Temple–Kato bounds from the top down for a hindered plane rotor

(a) A plane rotor has H = −d²/dθ² + V with V = (1/20) cos θ − (1/5) cos 2θ, on 2π-periodic functions and in units of its rotational constant. E₀ < E₁ < … are its levels among states odd in θ. Starting from a crude lower bound on E₂, enclose E₁ and then E₀.
(b) As in (a), with V = cos θ − (1/5) cos 2θ.
(c) As in (a), with V = 2 cos θ − (1/5) cos 2θ.

Bounds are rounded outwards (lower ones down, upper ones up), and energy variances are rounded up. Gaps and percentages come from the rounded numbers as printed.

(a) Writing ψ = f(θ) sin θ turns H into −∇² + V on f, where ∇²f = f″ + 2f′ cot θ, with weight sin²θ, and V gains the constant 1. With c = cos θ ∈ [−1, 1] and the constant 1 included, V = −2c²/5 + c/20 + 6/5.

Without V, level n is n(n + 2). Since
  V − 3/4 = −2c²/5 + c/20 + 9/20 = (c + 1)(9/20 − 2c/5) ≥ 0
min–max gives E₂ ≥ 8 + 3/4 = 35/4.

Write η for a state's mean energy and σ² for its variance. For χ = c, (H − 4)χ = −2c³/5 + c²/20 + c/5. Averaging over the normalized measure, ⟨cⁿ⁺²⟩/⟨cⁿ⟩ = (n + 1)/(n + 4) and odd moments vanish, so ⟨c²⟩ = 1/4, ⟨c⁴⟩ = 1/8 and ⟨c⁶⟩ = 5/64. Then
  ‖χ‖² = ⟨c²⟩ = 1/4
  (χ, (H − 4)χ) = ⟨−2c⁴/5 + c³/20 + c²/5⟩ = −1/20 + 1/20 = 0
  ‖(H − 4)χ‖² = ⟨4c⁶/25 − c⁵/25 − 63c⁴/400 + c³/50 + c²/25⟩ = 1/80 − 63/3200 + 1/100 = 9/3200
so η₁ = 4 and σ₁² = (9/3200)/(1/4) = 9/800. As (H − E₁)(H − 35/4) ≥ 0, E₁ ≥ 4 − (9/800)/(35/4 − 4) = 15191/3800 > 3.9976.

Now E₁ ≥ 39/10 serves in Temple's inequality for the lowest level. For f = 1, (H − 6/5)f = c/20 − 2c²/5. With the same moments,
  (f, (H − 6/5)f) = ⟨−2c²/5 + c/20⟩ = −1/10
  ‖(H − 6/5)f‖² = ⟨4c⁴/25 − c³/25 + c²/400⟩ = 1/50 + 1/1600 = 33/1600
so η = 6/5 − 1/10 = 11/10 and σ² = 33/1600 − (1/10)² = 17/1600. Thus E₀ ≥ 11/10 − (17/1600)/(39/10 − 11/10) = 4911/4480 > 1.0962.

Since E₀ ≤ 11/10, also (H − 11/10)(H − E₁) ≥ 0, and χ gives Kato's E₁ ≤ 4 + (9/800)/(4 − 11/10) = 9289/2320 < 4.0039.

So 1.0962 ≤ E₀ ≤ 1.1000, a gap of 0.28% of the height above the bottom of the well (1.35). Numerically (uncertified) E₀ ≈ 1.09851. On the same scale the lower bound misses it by 0.17%, and the upper by 0.11%. The interval 3.9976 ≤ E₁ ≤ 4.0039, around the numerical 3.99926, is 0.22% of the numerical spacing.

(b) With c = cos θ ∈ [−1, 1] and the constant 1 included, V = −2c²/5 + c + 6/5.

Without V, level n is n(n + 2). Since
  V + 1/5 = −2c²/5 + c + 7/5 = (c + 1)(7/5 − 2c/5) ≥ 0
min–max gives E₂ ≥ 8 − 1/5 = 39/5.

For χ = 3/20 + c − c²/5, (H − 4)χ = 2c⁴/25 − 3c³/5 − c²/10 + 7c/20 − 1/50. Averaging over the normalized measure, ⟨cⁿ⁺²⟩/⟨cⁿ⟩ = (n + 1)/(n + 4) and odd moments vanish, so ⟨c²⟩ = 1/4, ⟨c⁴⟩ = 1/8, ⟨c⁶⟩ = 5/64 and ⟨c⁸⟩ = 7/128. Then
  ‖χ‖² = ⟨c⁴/25 − 2c³/5 + 47c²/50 + 3c/10 + 9/400⟩ = 1/200 + 47/200 + 9/400 = 21/80
  (χ, (H − 4)χ) = ⟨−2c⁶/125 + c⁵/5 − 71c⁴/125 − 13c³/50 + 339c²/1000 + 13c/400 − 3/1000⟩ = −1/800 − 71/1000 + 339/4000 − 3/1000 = 19/2000
  ‖(H − 4)χ‖² = ⟨4c⁸/625 − 12c⁷/125 + 43c⁶/125 + 22c⁵/125 − 1033c⁴/2500 − 23c³/500 + 253c²/2000 − 7c/500 + 1/2500⟩ = 7/20000 + 43/1600 − 1033/20000 + 253/8000 + 1/2500 = 19/2500
so η₁ = 4 + (19/2000)/(21/80) = 2119/525 and σ₁² = (19/2500)/(21/80) − (19/525)² < 0.0277. As (H − E₁)(H − 39/5) ≥ 0, E₁ ≥ 2119/525 − 0.0277/(39/5 − 2119/525) > 4.02883.

Now E₁ ≥ 4 serves in Temple's inequality for the lowest level. For f = 1 − c/3 + c²/12, (H − 1)f = −c⁴/30 + 13c³/60 − c²/20 − c/15 + 1/30. With the same moments,
  ‖f‖² = ⟨c⁴/144 − c³/18 + 5c²/18 − 2c/3 + 1⟩ = 1/1152 + 5/72 + 1 = 137/128
  (f, (H − 1)f) = ⟨−c⁶/360 + 7c⁵/240 − 79c⁴/720 + 41c³/180 − c²/40 − 7c/90 + 1/30⟩ = −1/4608 − 79/5760 − 1/160 + 1/30 = 101/7680
  ‖(H − 1)f‖² = ⟨c⁸/900 − 13c⁷/900 + 181c⁶/3600 − 31c⁵/1800 − 103c⁴/3600 + 19c³/900 + c²/900 − c/225 + 1/900⟩ = 7/115200 + 181/46080 − 103/28800 + 1/3600 + 1/900 = 83/46080
so η = 1 + (101/7680)/(137/128) = 8321/8220 and σ² = (83/46080)/(137/128) − (101/8220)² < 0.00154. Thus E₀ ≥ 8321/8220 − 0.00154/(4 − 8321/8220) > 1.01177.

Since E₀ ≤ 8321/8220, also (H − 8321/8220)(H − E₁) ≥ 0, and χ gives Kato's E₁ ≤ 2119/525 + 0.0277/(2119/525 − 8321/8220) < 4.04536.

So 1.01177 ≤ E₀ ≤ 1.01229, a gap of 0.024% of the height above the bottom of the well (2.21). Numerically (uncertified) E₀ ≈ 1.012008. On the same scale the lower bound misses it by 0.011%, and the upper by 0.013%. The interval 4.02883 ≤ E₁ ≤ 4.04536, around the numerical 4.036313, is 0.55% of the numerical spacing. Note that η₁ ≈ 4.036190 lies below E₁, so it is no upper bound.

(c) With c = cos θ ∈ [−1, 1] and the constant 1 included, V = −2c²/5 + 2c + 6/5.

Without V, level n is n(n + 2). Since
  V + 6/5 = −2c²/5 + 2c + 12/5 = (c + 1)(12/5 − 2c/5) ≥ 0
min–max gives E₂ ≥ 8 − 6/5 = 34/5.

For χ = 1/4 + c − c²/3, (H − 4)χ = 2c⁴/15 − 16c³/15 + c²/6 + 7c/10 − 1/30. Averaging over the normalized measure, ⟨cⁿ⁺²⟩/⟨cⁿ⟩ = (n + 1)/(n + 4) and odd moments vanish, so ⟨c²⟩ = 1/4, ⟨c⁴⟩ = 1/8, ⟨c⁶⟩ = 5/64 and ⟨c⁸⟩ = 7/128. Then
  ‖χ‖² = ⟨c⁴/9 − 2c³/3 + 5c²/6 + c/2 + 1/16⟩ = 1/72 + 5/24 + 1/16 = 41/144
  (χ, (H − 4)χ) = ⟨−2c⁶/45 + 22c⁵/45 − 49c⁴/45 − c³/3 + 271c²/360 + 17c/120 − 1/120⟩ = −1/288 − 49/360 + 271/1440 − 1/120 = 29/720
  ‖(H − 4)χ‖² = ⟨4c⁸/225 − 64c⁷/225 + 266c⁶/225 − 38c⁵/225 − 1327c⁴/900 + 137c³/450 + 431c²/900 − 7c/150 + 1/900⟩ = 7/7200 + 133/1440 − 1327/7200 + 431/3600 + 1/900 = 43/1440
so η₁ = 4 + (29/720)/(41/144) = 849/205 and σ₁² = (43/1440)/(41/144) − (29/205)² < 0.0849. As (H − E₁)(H − 34/5) ≥ 0, E₁ ≥ 849/205 − 0.0849/(34/5 − 849/205) > 4.10952.

Now E₁ ≥ 4 serves in Temple's inequality for the lowest level. For f = 1 − 7c/10 + c²/5, (H − 1)f = −2c⁴/25 + 17c³/25 − 4c²/25 − 6c/25 − 1/5. With the same moments,
  ‖f‖² = ⟨c⁴/25 − 7c³/25 + 89c²/100 − 7c/5 + 1⟩ = 1/200 + 89/400 + 1 = 491/400
  (f, (H − 1)f) = ⟨−2c⁶/125 + 24c⁵/125 − 147c⁴/250 + 93c³/125 − 4c²/125 − c/10 − 1/5⟩ = −1/800 − 147/2000 − 1/125 − 1/5 = −1131/4000
  ‖(H − 1)f‖² = ⟨4c⁸/625 − 68c⁷/625 + 61c⁶/125 − 112c⁵/625 − 168c⁴/625 − 122c³/625 + 76c²/625 + 12c/125 + 1/25⟩ = 7/20000 + 61/1600 − 21/625 + 19/625 + 1/25 = 3011/40000
so η = 1 + (−1131/4000)/(491/400) = 3779/4910 and σ² = (3011/40000)/(491/400) − (1131/4910)² < 0.00827. Thus E₀ ≥ 3779/4910 − 0.00827/(4 − 3779/4910) > 0.76709.

Since E₀ ≤ 3779/4910, also (H − 3779/4910)(H − E₁) ≥ 0, and χ gives Kato's E₁ ≤ 849/205 + 0.0849/(849/205 − 3779/4910) < 4.16665.

So 0.76709 ≤ E₀ ≤ 0.76966, a gap of 0.087% of the height above the bottom of the well (2.97). Numerically (uncertified) E₀ ≈ 0.768868. On the same scale the lower bound misses it by 0.060%, and the upper by 0.027%. The interval 4.10952 ≤ E₁ ≤ 4.16665, around the numerical 4.130361, is 1.7% of the numerical spacing.